Ten s and d bosons between the U(5) and SU(3) limits: the lowest L = 4 level

In the interacting boson model of a nucleus, ten bosons occupy one s and five d states. With n_d the number of d bosons, d̃_m = (−1)^m d_(−m) and T_k = [d† × d̃] coupled to rank k,
H = 50 n_d − Q·Q + 2 T₄·T₄, Q = d†s + s†d̃ − (√7/2) T₂,
in units of the quadrupole strength. Bound E, the lowest energy with angular momentum L = 4.

Bounds are rounded outwards (lower ones down, upper ones up), and gaps come from the printed numbers. In the pair matrices, diagonal elements are rounded down, and the others away from zero.

Q is a generator of SU(3), and Q·Q = C/2 − 3L(L + 1)/8, with the Casimir C = λ² + μ² + λμ + 3λ + 3μ. Also T₄·T₄ = 18n_d(n_d + 5)/35 − [3τ(τ + 3) + L(L + 1)]/14, with τ the d bosons' seniority. So at L = 4, H = f − 0.5 C, with f = (386/7) n_d + (36/35) n_d² − (3/7) τ(τ + 3) + 65/14, and E is at least the sum of the parts' minima. This L allows τ = 2, 3, 4, 5, 6, … with n_d = τ, τ + 2, …, and f is least at n_d = 2, τ = 2. With C ≤ 20·23 (at λ = 20, μ = 0), E ≥ 8033/70 − 230 ≥ −115.25.

H is also a sum over 45 pairs, once one-body terms are shared among 9 partners. On the pair states (s², d²) of spin 0, (sd, d²) of spin 2 and d² of spin 4, the pair Hamiltonian, rounded so that its lowest eigenvalues can only fall, is [−1.1112, −4.4722; −4.4722, 15], [3.0944, 3.7417; 3.7417, 14.1071] and 10.3571, with lowest eigenvalues ≥ −2.2694, 1.9434 and 10.3571. So E ≥ 45·(−2.2694) ≥ −102.13. Fixing ⟨L·L⟩ = 20 gives −53.43. That optimum is no state, since its unrounded moments give ⟨|d†s − s†d̃|²⟩ ≈ −7.1 and ⟨T₃·T₃⟩ ≈ −0.57.

Squares of one-body operators can't be negative, so they can be subtracted from H first, as can any multiple of L·L − 20, which vanishes in this sector. The best choice, rounded, is O₁†·O₁ + 1.19 (L·L − 20), with O₁ = −0.4 d†s + 1.6 s†d̃ + 0.2 (√7/2) T₂. The pair matrices become [−0.76, −1.61; −1.61, 27.4977], [−0.2712, 3.2927; 3.2927, 19.6349] and −0.8451, with lowest eigenvalues ≥ −0.8515, −0.8018 and −0.8451. So E ≥ 45·(−0.8515) ≥ −38.32. Unrounded, the bound is −38.14. Reoptimized, it falls to −52.39 without the squares of rank 2, while any other one kind can be left out to these digits.

The lowest L = 4 states of the three symmetry limits, and diagonalization (159 states), give upper bounds. The relaxations' moments are uncertified.
source | bound on E | ⟨n_d⟩ | ⟨n_d²⟩ | ⟨Q·Q⟩ | ⟨T₄·T₄⟩
U(5) vibrator | ≤ 28.76 | 2.00 | 4.00 | 78.50 | 3.63
O(6) γ-soft rotor | ≤ 116.85 | 4.55 | 23.09 | 150.41 | 19.99
SU(3) rotor | ≤ 169.88 | 6.49 | 44.41 | 222.50 | 33.91
diagonalization | ≤ 8.40 | 2.44 | 6.62 | 125.31 | 5.81
with squares (30 ms) | ≥ −38.14 | 0.75 | 5.58 | 79.69 | 2.02
pairs and L·L (30 ms) | ≥ −53.43 | 0.89 | 8.93 | 107.74 | 4.84
So −38.14 ≤ E ≤ 8.40, with the lower bound from the unrounded squares, which aren't printed. Relative to the quadrupole energy 125.31, the gaps are 99% for the separate Casimirs, 49% for pairs with ⟨L·L⟩ fixed and 37% with squares. Those last two fix only the mean of L·L, and mixing 1/21 of the true L = 20 level into the L = 0 one meets that at the energy (1/21)·466.07 + (20/21)·(−61.34) ≈ −36.23, which no positivity condition could exclude.

Two lower bounds and the upper bound, for even L up to 8:
L | Casimirs | with squares | E ≤
0 | −230.00 | −61.62 | −61.34
2 | −174.15 | −54.69 | −28.28
4 | −115.25 | −38.14 | 8.40
6 | −53.28 | −11.87 | 49.63
8 | 11.74 | 24.05 | 95.52
E(2) − E(0) lies between 6.65 and 33.34, and the ratio [E(4) − E(0)]/[E(2) − E(0)] between 0.70 and 10.49.